Adsorbed layer on the honeycomb lattice, with a hard core, V₂, V₃, V₄ and V₅

The infinite honeycomb lattice consists of the integer points (x, y) with x − y not divisible by 3, with metric R² = x² + xy + y². Each site has an occupation n = 0 or 1, and H = Σ V nᵢnⱼ, counting each pair once, with couplings labelled by symmetry class. No two particles may form a pair of class 1. The particles model adatoms on the threefold hollows of a close-packed layer, ignoring any lower symmetry of the substrate.

class | R² | example | pairs per site
1 | 1 | (1,0) to (0,1) | 3/2
2 | 3 | (2,0) to (0,1) | 3
3 | 4 | (−1,0) to (1,0) | 3/2
4 | 7 | (−2,0) to (0,1) | 3
5 | 9 | (−2,0) to (1,0) | 3

Bound the least energy per site E₀ at each coverage θ from 0 to close packing, for (V₂, V₃, V₄, V₅) = (5, 1, −4, −3), (5, 1, 2, −1), (5, 2, −3, −1) and (6, 4, 2, 3).

With spatial averages θ = ⟨n⟩ and P = ⟨nᵢnⱼ⟩, the energy per site is E = 3V₂P₂ + (3/2)V₃P₃ + 3V₄P₄ + 3V₅P₅. An inequality that holds in every state of a small cluster can be averaged over all the cluster's symmetry images. That makes it a linear constraint on these moments in any configuration, periodic or not. Below, a, b, c, … are the values on a cluster's sites, in order, and brackets give the classes of their pairs. Coexisting domains of two structures attain the chord between their points (θ, E). Kanamori's method proves a chord to be E₀ by writing E minus the chord as a sum of nonnegative terms.

For (5, 1, −4, −3), E = 15P₂ + (3/2)P₃ − 12P₄ − 9P₅. A search of periodic cells suggests these structures, with moments (θ, P₂, P₃, P₄, P₅):
I: the empty lattice; (0, 0, 0, 0, 0); E = 0
II: particles only at (0,1), with periods (3,0), (0,3) (6-site √3×√3 cell); (1/6, 0, 0, 0, 1/6); E = −3/2
III: particles only where 4x − y ≡ 1, 11 mod 12 (8-site cell); (1/4, 0, 1/6, 1/12, 1/12); E = −3/2
IV: particles only at (0,−1), (2,0), (0,1), (1,3), with periods (3,−3), (3,3) (12-site cell); (1/3, 1/9, 1/9, 1/6, 1/9); E = −7/6
V: particles only where 4x − y ≡ 1, 4, 7, 14, 16 mod 21 (14-site √7×√7 cell); (5/14, 1/7, 1/7, 1/7, 1/7); E = −9/14
VI: particles only where x − y ≡ 1 mod 3 (2-site cell); (1/2, 1/2, 0, 0, 1/2); E = 3

On the 4-site cluster a (1,0), b (0,1), c (3,1), d (0,2) [ab, bd excluded; ad in class 2; ac, cd in 4; bc in 5], the integer N = a+b−c+d has ⟨N⟩ = 2θ and ⟨N²⟩ = 4θ + 2P₂ − 4P₄ − 2P₅, so N(N−1) ≥ 0 gives L₁ = θ + P₂ − 2P₄ − P₅ ≥ 0.
Chord I–II is exact, as E + 9θ = 9L₁ + 6P₂ + (3/2)P₃ + 6P₄ ≥ 0.
On the 6-site cluster a (0,−1), b (−1,0), c (1,0), d (2,0), e (0,1), f (0,2) [ab, cd, ce, ef excluded; ac, be, cf, de in 2; ae, bc, df in 3; ad, bf in 4; af, bd in 5], N = c+d+e+f−a−b has ⟨N⟩ = 2θ and ⟨N²⟩ = 6θ − 2P₃ − 4P₄ − 4P₅, so N(N−1) ≥ 0 gives L₂ = 2θ − P₃ − 2P₄ − 2P₅ ≥ 0.
On the regular hexagon a (1,0), b (2,0), c (0,1), d (2,1), e (0,2), f (1,2) [ab, ac, bd, ce, df, ef excluded; ad, ae, bc, bf, cf, de in 2; af, be, cd in 3], N = a+b+c+d+e+f has ⟨N⟩ = 6θ and ⟨N²⟩ = 6θ + 12P₂ + 6P₃, so (N−1)(N−2) ≥ 0 gives L₃ = 1 − 6θ + 6P₂ + 3P₃ ≥ 0.
Chord II–III is exact, as E + 3/2 = 3L₁ + 3L₂ + (3/2)L₃ + 3P₂ ≥ 0.
On the centred triangle a (1,−1), b (1,0), c (2,0), d (0,1) [ab, bc, bd excluded; ac, ad, cd in 2], N = a+b+c+d has ⟨N⟩ = 4θ and ⟨N²⟩ = 4θ + 6P₂, so (N−1)(N−2) ≥ 0 gives L₄ = 1 − 4θ + 3P₂ ≥ 0.
Chord III–IV is exact, as E − (4θ − 5/2) = 3L₁ + 3L₂ + (3/2)L₃ + L₄ ≥ 0.
On a (1,0), b (2,0), c (0,1), d (0,2) [ab, ac, cd excluded; ad, bc in 2; bd in 3], N = a+b+c+d has ⟨N⟩ = 4θ and ⟨N²⟩ = 4θ + 4P₂ + 2P₃, so (N−1)(N−2) ≥ 0 gives L₅ = 1 − 4θ + 2P₂ + P₃ ≥ 0.
On a (1,0), b (0,1), c (2,1), d (3,1), e (0,2) [ab, be, cd excluded; ac, ae, ce in 2; bc in 3; ad, de in 4; bd in 5], N = a+b−c−d+e has ⟨N⟩ = θ and ⟨N²⟩ = 5θ − 2P₂ − 2P₃ − 4P₄ − 2P₅, so N(N−1) ≥ 0 gives L₆ = 2θ − P₂ − P₃ − 2P₄ − P₅ ≥ 0.
Chord IV–V is exact, as E − (22θ − 17/2) = 3L₂ + L₄ + (15/2)L₅ + 3L₆ ≥ 0.
On the parallelogram a (1,0), b (2,0), c (−1,1), d (0,1) [ab, ad, cd excluded; ac, bd in 2; bc in 4], N = a+b+c+d has ⟨N⟩ = 4θ and ⟨N²⟩ = 4θ + 4P₂ + 2P₄, so (N−1)(N−2) ≥ 0 gives L₇ = 1 − 4θ + 2P₂ + P₄ ≥ 0.
Chord V–VI is exact, as E − ((51/2)θ − 39/4) = (9/4)L₂ + (33/4)L₅ + (9/2)L₆ + (3/2)L₇ ≥ 0.
On (1,0), (0,1) [excluded], L₈ = ⟨(1−a)(1−b)⟩ = 1 − 2θ ≥ 0.
Also 1/2 − θ = (1/2)L₈, so VI is close-packed.

So at chemical potential μ the ground state has θ = 1/6 for −9 < μ < 0, θ = 1/4 for 0 < μ < 4, θ = 1/3 for 4 < μ < 22 and θ = 5/14 for 22 < μ < 51/2. A linear program at fixed θ also bounds E₀, starting from the range that the one-site moment leaves each term alone (Fréchet's inequalities). The table gives its bound at the θ of II, III, IV, V and VI as larger clusters are admitted, and the worst gap there, relative to |E| = 3 of VI.

θ | 1/6 | 1/4 | 1/3 | 5/14 | 1/2 | gap
each term alone (Fréchet) | −7/2 | −21/4 | −7 | −15/2 | −21/2 | 450%
plus L on ≤ 2 sites | −7/2 | −21/4 | −7 | −15/2 | −21/2 | 450%
plus L on ≤ 4 sites | −3/2 | −9/4 | −17/10 | −54/35 | −3/5 | 120%
plus L on ≤ 5 sites | −3/2 | −9/4 | −17/10 | −36/35 | 3 | 25%
plus L on ≤ 6 sites | −3/2 | −3/2 | −7/6 | −9/14 | 3 | 0

For (5, 1, 2, −1), E = 15P₂ + (3/2)P₃ + 6P₄ − 3P₅. The candidates are:
I: θ = 0, E = 0
II: θ = 1/6, E = −1/2
VII: particles only at (0,1), (2,1), with periods (2,2), (−2,4) (8-site 2×2 cell); (1/4, 0, 1/4, 0, 0); E = 3/8
VIII: particles only at (1,0), (0,2), with periods (3,0), (0,3) (6-site √3×√3 cell); (1/3, 1/6, 0, 0, 1/3); E = 3/2
VI: θ = 1/2, E = 6

Chord I–II is exact, as E + 3θ = (3/2)L₂ + 15P₂ + 3P₃ + 9P₄ ≥ 0.
On (−1,0), (1,0), (2,0) [bc excluded; ab in 3; ac in 5], (b+c−a)(b+c−a−1) ≥ 0 gives L₉ = θ − P₃ − P₅ ≥ 0.
On a (1,−1), b (1,0), c (2,0), d (−1,1), e (0,1), f (0,2) [ab, bc, be, de, ef excluded; ac, ae, bd, bf, ce, df in 2; ad, cf in 3; af, cd in 4], N = a+b+c+d+e+f has ⟨N⟩ = 6θ and ⟨N²⟩ = 6θ + 12P₂ + 4P₃ + 4P₄, so (N−1)(N−2) ≥ 0 gives L₁₀ = 1 − 6θ + 6P₂ + 2P₃ + 2P₄ ≥ 0.
Chord II–VII is exact, as E − ((21/2)θ − 9/4) = 3L₉ + (9/4)L₁₀ + (3/2)P₂ + (3/2)P₄ ≥ 0.
Chord VII–VIII is exact, as E − ((27/2)θ − 3) = (3/4)L₇ + 3L₉ + (9/4)L₁₀ + (3/4)P₄ ≥ 0.
Chord VIII–VI is exact, as E − (27θ − 15/2) = (9/2)L₅ + 3L₇ + 3L₉ + 3P₄ ≥ 0.
So θ = 1/6 for −3 < μ < 21/2, θ = 1/4 for 21/2 < μ < 27/2 and θ = 1/3 for 27/2 < μ < 27. At θ = 1/2 the linear program's bound, with Fréchet's inequalities always kept, drops from 6 to 5 without L₇. No other single L matters there.

For (5, 2, −3, −1), E = 15P₂ + 3P₃ − 9P₄ − 3P₅. The candidates are:
I: θ = 0, E = 0
IX: particles only where 4x − y ≡ 1, 8 mod 18 (12-site cell); (1/6, 0, 0, 1/12, 0); E = −3/4
III: θ = 1/4, E = −1/2
X: particles only where x − y ≡ 1, 5 mod 9 (6-site cell); (1/3, 1/9, 1/9, 2/9, 0); E = 0
XI: particles only where 2x − 5y ≡ 1, 2, 5, 13, 16, 17 mod 24 (16-site cell); (3/8, 1/6, 1/6, 1/6, 1/12); E = 5/4
XII: particles only at (0,−4), (0,−1), (−4,0), (4,0), (8,0), (0,1), (2,1), (5,1), (1,3), (1,5), (0,7), (1,8), with periods (3,3), (−6,9) (30-site cell); (2/5, 2/9, 7/45, 7/45, 1/9); E = 31/15
VI: θ = 1/2, E = 6

Chord I–IX is exact, as E + (9/2)θ = (9/2)L₁ + (21/2)P₂ + 3P₃ + (3/2)P₅ ≥ 0.
On a (1,−1), b (−1,0), c (2,0), d (0,2) [ab, ac in 2; cd in 3; ad, bd in 4; bc in 5], N = a+b+c−d has ⟨N⟩ = 2θ and ⟨N²⟩ = 4θ + 4P₂ − 2P₃ − 4P₄ + 2P₅, so N(N−1) ≥ 0 gives L₁₁ = θ + 2P₂ − P₃ − 2P₄ + P₅ ≥ 0.
Chord IX–III is exact, as E − (3θ − 5/4) = (15/4)L₁ + (5/4)L₃ + (3/4)L₁₁ + (9/4)P₂ ≥ 0.
Chord III–X is exact, as E − (6θ − 2) = (15/4)L₁ + (5/4)L₃ + (3/4)L₄ + (3/4)L₁₁ ≥ 0.
On a (0,−1), b (1,−1), c (3,−1), d (1,0), e (2,0), f (0,1), g (0,2) [ab, bd, ce, de, df, fg excluded; ad, be, bf, cd, dg, ef in 2; af, bc, eg in 3; ae, bg, cf in 4; ac, ag, cg in 5], N = a+b+c+d+e+f+g has ⟨N⟩ = 7θ and ⟨N²⟩ = 7θ + 12P₂ + 6P₃ + 6P₄ + 6P₅, so (N−2)(N−3) ≥ 0 gives L₁₂ = 3 − 14θ + 6P₂ + 3P₃ + 3P₄ + 3P₅ ≥ 0.
Chord X–XI is exact, as E − (30θ − 10) = L₄ + 6L₅ + 6L₆ + L₁₂ ≥ 0.
Chord XI–XII is exact, as E − ((98/3)θ − 11) = 6L₅ + 7L₆ + L₇ + (4/3)L₁₂ ≥ 0.
On (0,−1), (1,0), (2,0) [bc excluded; ab in 2; ac in 4], (b+c−a)(b+c−a−1) ≥ 0 gives L₁₃ = θ − P₂ − P₄ ≥ 0.
On a cluster of 16 sites, optimized weights (not listed), checked on all 2,926 allowed states, give L₁₄ = 32θ − 39P₂ − 14P₃ − 17P₄ + 9P₅ ≥ 0.
Chord XII–VI is not proved: E − ((118/3)θ − 455/33) = (290/33)L₅ + (45/11)L₆ + 5L₇ + (124/33)L₁₃ + (4/33)L₁₄ ≥ 0 falls 4/33 short, at moments (5/11, 4/11, 1/11, 1/11, 3/11) for which no structure was found.
So θ = 1/6 for −9/2 < μ < 3, θ = 1/4 for 3 < μ < 6, θ = 1/3 for 6 < μ < 30 and θ = 3/8 for 30 < μ < 98/3. This leaves out the structures next to an unproved chord. At θ = 1/2 the linear program's bound drops from 6 to 171/31 without L₇ and 99/17 without L₁₃. No other single L matters there.

For (6, 4, 2, 3), E = 18P₂ + 6P₃ + 6P₄ + 9P₅. The candidates are:
I: θ = 0, E = 0
XIII: particles only at (1,0), with periods (2,2), (−2,4) (8-site 2×2 cell); (1/8, 0, 0, 0, 0); E = 0
VII: θ = 1/4, E = 3/2
X: θ = 1/3, E = 4
XI: θ = 3/8, E = 23/4
XII: θ = 2/5, E = 103/15
VI: θ = 1/2, E = 27/2

Chord I–XIII is exact, as E = 18P₂ + 6P₃ + 6P₄ + 9P₅ ≥ 0.
On a (0,−1), b (1,−1), c (−1,0), d (1,0), e (2,0), f (−1,1), g (0,1), k (0,2) [ab, ac, bd, cf, de, dg, fg, gk excluded; ad, af, bc, be, bg, cg, df, dk, eg, fk in 2; ag, bf, cd, ek in 3; ae, bk, ck, ef in 4; ak, ce in 5], N = a+b+c+d+e+f+g+k has ⟨N⟩ = 8θ and ⟨N²⟩ = 8θ + 20P₂ + 8P₃ + 8P₄ + 4P₅, so (N−1)(N−2) ≥ 0 gives L₁₅ = 1 − 8θ + 10P₂ + 4P₃ + 4P₄ + 2P₅ ≥ 0.
Chord XIII–VII is exact, as E − (12θ − 3/2) = (3/2)L₁₅ + 3P₂ + 6P₅ ≥ 0.
On a (−1,0), b (1,0), c (2,0), d (−1,1), e (0,1) [ad, bc, be, de excluded; ae, bd, ce in 2; ab in 3; cd in 4; ac in 5], N = a+b+c+d+e has ⟨N⟩ = 5θ and ⟨N²⟩ = 5θ + 6P₂ + 2P₃ + 2P₄ + 2P₅, so (N−1)(N−2) ≥ 0 gives L₁₆ = 1 − 5θ + 3P₂ + P₃ + P₄ + P₅ ≥ 0.
Chord VII–X is exact, as E − (30θ − 6) = 6L₁₆ + 3P₅ ≥ 0.
On a (2,−2), b (1,−1), c (−1,0), d (1,0), e (2,0), f (0,1), g (2,1), k (0,2), add these lines, whose means follow the arrows:
  2c − (a + b + d + e) → −2θ
  ad + be + dk − (bc + cf + gk) → 0, in class 2
  ae − (cd + fg) → −P₃
  bg − (ac + ck) → −P₄
  ag → P₅
Over 70 allowed states the least sum is −1, so L₁₇ = 1 − 2θ − P₃ − P₄ + P₅ ≥ 0.
Chord X–XI is exact, as E − (42θ − 10) = L₄ + (5/2)L₁₂ + (3/2)L₁₇ ≥ 0.
Chord XI–XII is exact, as E − ((134/3)θ − 11) = L₅ + L₇ + (7/3)L₁₂ + 2L₁₇ ≥ 0.
On the sites of L₁, N = a+b+c+d has ⟨N⟩ = 4θ and ⟨N²⟩ = 4θ + 2P₂ + 4P₄ + 2P₅, so (N−1)(N−2) ≥ 0 gives L₁₈ = 1 − 4θ + P₂ + 2P₄ + P₅ ≥ 0.
Chord XII–VI is not proved: E − ((199/3)θ − 662/33) = (73/6)L₅ + (43/66)L₆ + (59/33)L₇ + (13/33)L₁₄ + (403/66)L₁₈ ≥ 0 falls 13/33 short, at moments (5/11, 4/11, 1/11, 1/11, 3/11) for which no structure was found.
So θ = 1/8 for 0 < μ < 12, θ = 1/4 for 12 < μ < 30, θ = 1/3 for 30 < μ < 42 and θ = 3/8 for 42 < μ < 134/3. This leaves out the structures next to an unproved chord. At θ = 1/2 the linear program's bound drops from 27/2 to 921/70 without L₁₃ and 25/2 without L₁₈. No other single L matters there.

The searches whose results were kept took 2 s.